Random isotopes in a harmonic dimerized chain: the zero-point energy

Atoms of mass 1 on the infinite dimerized chain (odd and even bonds alternate) have one displacement x each. A site has 1 odd bond and 1 even bond. A bond costs ½K(x_i − x_j)², with K = 2 (odd) and 1 (even), and each site has a tether x². Independently, with probability 1/5, each atom has its mass multiplied by 1/2.
Bound the quantum ground-state energy per atom, e, with ħ = 1.

Bounds and ranges, including those in percent, are rounded outwards (lower ends down, upper ends up). Gaps and other percentages come from the printed bounds.

Let ξ = 1 or 2 be the factor on an atom's inverse mass, so that ξ_k = ⟨ξᵏ⟩ = 1.2, 1.6, 2.4, 4, 7.2. With D the force-constant matrix in mass-weighted coordinates, e = ½ tr √D per atom. This is 1.087323 to 1.087324 if every ξ = 1, and 1.537707 to 1.537708 if every ξ = 2. It is jointly concave in the ξ's and, as a trace norm, jointly convex in their square roots. By Jensen's inequality, the uniform crystal with ξ = 1.2 gives e ≤ 1.1912, and that with ξ = 1.172 ≤ ⟨√ξ⟩² gives e ≥ 1.1771. The latter is also the energy of two pure domains, up to rounding.

At most μ₀ = 1 mode per atom can have ω > 0. The moments μ_k = tr Dᵏ per atom are sums over closed walks on the atoms. Staying has the weight 5/m, and stepping along a bond −K/m. Using one atom j times brings a factor ξ_j:
μ₁ = 5ξ₁ = 6
μ₂ = 25ξ₂ + 5ξ₁² = 47.2
μ₃ = 125ξ₃ + 75ξ₁ξ₂ = 444
μ₄ = 625ξ₄ + 500ξ₁ξ₃ + 267ξ₂² + 16ξ₁²ξ₂ = 4660.384
μ₅ = 3125ξ₅ + 3125ξ₁ξ₄ + 3550ξ₂ξ₃ + 200ξ₁²ξ₃ + 200ξ₁ξ₂² = 52437.6

Now 2e sums ω over the modes, and μ_k sums ω²ᵏ. By Hölder's inequality, e ≤ ½√(μ₀μ₁) ≤ 1.2248 and e ≥ ½√(μ₁³/μ₂) ≥ 1.0696. Polynomials that are nonnegative for ω ≥ 0 and have no odd power beyond ω, summed over the modes, do better:
(ω − 2)²(ω − 3)²(ω² + 10ω + 31) = ω⁶ − 32ω⁴ + 583ω² − 1500ω + 1116 ≥ 0, so 3000e ≤ 1116μ₀ + 583μ₁ − 32μ₂ + μ₃, or e ≤ 1.1826.
ω(ω − 3)⁴(ω³ + 12ω² + 52.2ω + 86.4) = ω⁸ − 37.8ω⁶ + 567ω⁴ − 5103ω² + 6998.4ω ≥ 0, so 13996.8e ≥ 5103μ₁ − 567μ₂ + 37.8μ₃ − μ₄, or e ≥ 1.1415.

Such polynomials with n double roots need the moments up to μ_2n, and the best roots are Gauss nodes. The moments are exact, from an expansion in the fluctuations of ξ with the listed number of terms.
n | μ_2n/μ_(2n−1) | terms | e ≥ | e ≤ | gap/upper bound | seconds from n − 1 to n
2 | 10.5 | 106 | 1.1578 | 1.1814 | 2.0% | 0.002
3 | 11.8 | 290 | 1.1742 | 1.1782 | 0.34% | 0.002
4 | 12.5 | 726 | 1.17708 | 1.17783 | 0.064% | 0.003
5 | 13.0 | 1664 | 1.177647 | 1.177768 | 0.010% | 0.004
6 | 13.3 | 3712 | 1.177737 | 1.177762 | 0.0021% | 0.009
7 | 13.6 | 7960 | 1.177756 | 1.177761 | 0.00042% | 0.02
In all, 1.177756 ≤ e ≤ 1.177761.

The random mixture lies 0.030% to 0.031% above two pure domains, so zero-point motion strictly favours demixing. At other probabilities, with n = 14:
probability | μ₁ | μ₂ | e ≥ | e ≤ | excess over domains
0.1 | 5.5 | 38.55 | 1.132564 | 1.132565 | 0.017% to 0.018%
0.25 | 6.25 | 51.5625 | 1.200342 | 1.200343 | 0.035% to 0.036%
0.5 | 7.5 | 73.75 | 1.313080 | 1.313081 | 0.042% to 0.044%
0.75 | 8.75 | 96.5625 | 1.425536 | 1.425537 | 0.029% to 0.030%
0.9 | 9.5 | 110.55 | 1.492873 | 1.492874 | 0.013% to 0.014%